The order of the levels of a spiked oscillator

In the continuum in three dimensions, H = −∇² + V(r) (ħ = 1, mass ½), with V(r) = r² + 1/r⁴. A level's label starts with its number of radial nodes plus one. In what order do the lowest levels come, and how short a proof does each step have?

Bounds are rounded outwards (lower ones down, upper ones up), and each staircase's heights away from the curve that it bounds, sometimes with an extra margin. Gaps between levels come from the printed numbers.

At a fixed energy ε, the reduced radial function obeys w″ = Qw, with Q = ℓ(ℓ + 1)/r² + (V − ε). By Sturm's theorem its zeros count the sector's levels below ε, and raising Q can only remove zeros. So a staircase above Q can prove that one level is below ε, and a staircase below Q that the next is above. The table lists consecutive levels from a validated integration, with the running number of states, not counting spin. It then gives the uncertified kinetic energy, the gap to the next level, between the middles of their intervals and relative to the lower one's kinetic energy, a separating ε, and the fewest steps found for the two staircases, with at most 60 each and round radii.

level | E between | states | ⟨T⟩ | gap | ε | steps
1s | 4.494 and 4.495 | 1 | 1.36 | 78% | 5 | 15 + 7
1p | 5.559 and 5.560 | 4 | 2.21 | 75% | 6.4 | 10 + 4
1d | 7.224 and 7.225 | 9 | 3.32 | 49% | 8 | 10 + 10
2s | 8.845 and 8.846 | 10 | 3.42 | 7.7% | – | none found
1f | 9.108 and 9.109 | 17 | 4.40 | 15% | 9.4 | 22 + 25
2p | 9.773 and 9.774 | 20 | 4.17 | 31% | 10.4 | 19 + 5
1g | 11.062 and 11.063 | 29 | 5.44 | 4.8% | – | none found
2d | 11.322 and 11.323 | 34 | 5.26 | 33% | 12.2 | 15 + 4
1h | 13.040 and 13.041 | 45 | 6.46 | – | – | –

Three of these pairs of staircases are written out below. On a step of height ±k², let a be k times its length. Then y = w′/w becomes k(y + k tanh a)/(k + y tanh a) for +k², and k(y − k tan a)/(k + y tan a) for −k². w starts at zero, and the last step adds a zero if it's entered with y < −k. A wall is an infinitely high step, which starts w at zero or ends the count. Each row gives the radius where a step ends, its height (proved in interval arithmetic), a, the new y and the zeros so far. The proof itself uses unrounded a and y.

For 1d < 8, Q = 1/r⁴ + 6/r² − 8 + r², and a staircase above Q must give at least one zero:
r | height | a | y | zeros
0.59 | wall | – | ∞ | 0
0.87 | 17.84 | 1.183 | 5.099 | 0
1.1 | 2.43 | 0.3585 | 2.652 | 0
1.35 | −1.14 | 0.2669 | 1.405 | 0
1.95 | −2.55 | 0.9581 | −0.3847 | 0
2.2 | −1.87 | 0.3419 | −0.9682 | 0
2.5 | −0.76 | 0.2615 | −1.710 | 0
2.9 | 1.14 | 0.4271 | −3.607 | 0
3.9 | 7.61 | 2.759 | 2.930 | 1
∞ | wall | – | – | 1

For 2s > 8, Q = 1/r⁴ − 8 + r², and a staircase below Q must give at most one zero:
r | height | a | y | zeros
0.37 | 45.49 | 2.496 | 6.837 | 0
0.54 | 4.05 | 0.3421 | 3.539 | 0
0.72 | −3.77 | 0.3495 | 1.701 | 0
1.9 | −6.12 | 2.919 | 2.677 | 1
2.2 | −4.32 | 0.6235 | 0.6138 | 1
2.45 | −3.12 | 0.4416 | −0.1900 | 1
2.65 | −1.97 | 0.2807 | −0.6189 | 1
2.9 | −0.96 | 0.2449 | −1.026 | 1
3.3 | 0.42 | 0.2592 | −1.439 | 1
∞ | 2.89 | – | k ≈ 1.700 | 1

For 2p < 10.4, Q = 1/r⁴ + 2/r² − 10.4 + r², and a staircase above Q must give at least two zeros:
r | height | a | y | zeros
0.35 | wall | – | ∞ | 0
0.49 | 72.69 | 1.194 | 10.25 | 0
0.61 | 15.52 | 0.4727 | 5.585 | 0
0.72 | 2.57 | 0.1763 | 3.647 | 0
0.83 | −2.3 | 0.1668 | 2.414 | 0
0.95 | −4.7 | 0.2602 | 1.417 | 0
1.1 | −6.05 | 0.3690 | 0.3811 | 0
1.6 | −6.85 | 1.309 | −6.075 | 0
2.2 | −5.1 | 1.355 | 1.453 | 1
2.4 | −4.26 | 0.4128 | 0.4196 | 1
2.55 | −3.56 | 0.2830 | −0.1213 | 1
2.7 | −2.81 | 0.2514 | −0.5623 | 1
2.85 | −2.01 | 0.2127 | −0.9498 | 1
3 | −1.16 | 0.1616 | −1.314 | 1
3.2 | 0.05 | 0.04472 | −1.769 | 1
3.4 | 1.35 | 0.2324 | −2.304 | 1
3.7 | 3.45 | 0.5572 | −3.665 | 1
4.6 | 10.86 | 2.966 | 3.642 | 2
∞ | wall | – | – | 2

For 1g > 10.4, Q = 1/r⁴ + 20/r² − 10.4 + r², and a staircase below Q must give no zeros:
r | height | a | y | zeros
1.25 | 4.37 | 2.613 | 2.113 | 0
1.6 | 0.12 | 0.1212 | 1.241 | 0
2.7 | −1.41 | 1.306 | −0.6466 | 0
3.2 | −0.35 | 0.2958 | −1.240 | 0
∞ | 1.8 | – | k ≈ 1.342 | 0

For 2d < 12.2, Q = 1/r⁴ + 6/r² − 12.2 + r², and a staircase above Q must give at least two zeros:
r | height | a | y | zeros
0.48 | wall | – | ∞ | 0
0.68 | 32.92 | 1.148 | 7.023 | 0
0.84 | 5.92 | 0.3893 | 3.828 | 0
0.99 | −0.98 | 0.1485 | 2.331 | 0
1.15 | −4.05 | 0.3220 | 1.197 | 0
1.35 | −5.76 | 0.4800 | −0.04137 | 0
1.9 | −6.78 | 1.432 | −21.10 | 0
2.5 | −4.96 | 1.336 | 0.7871 | 1
2.7 | −4.06 | 0.4030 | −0.06168 | 1
2.9 | −3.06 | 0.3499 | −0.7091 | 1
3.1 | −1.95 | 0.2793 | −1.299 | 1
3.3 | −0.75 | 0.1732 | −1.966 | 1
3.6 | 1.23 | 0.3327 | −3.735 | 1
4.5 | 8.35 | 2.601 | 3.150 | 2
∞ | wall | – | – | 2

For 1h > 12.2, Q = 1/r⁴ + 30/r² − 12.2 + r², and a staircase below Q must give no zeros:
r | height | a | y | zeros
1.6 | 2.23 | 2.389 | 1.519 | 0
3 | −1.22 | 1.546 | −0.7628 | 0
3.5 | 0.14 | 0.1871 | −1.113 | 0
∞ | 2.5 | – | k ≈ 1.581 | 0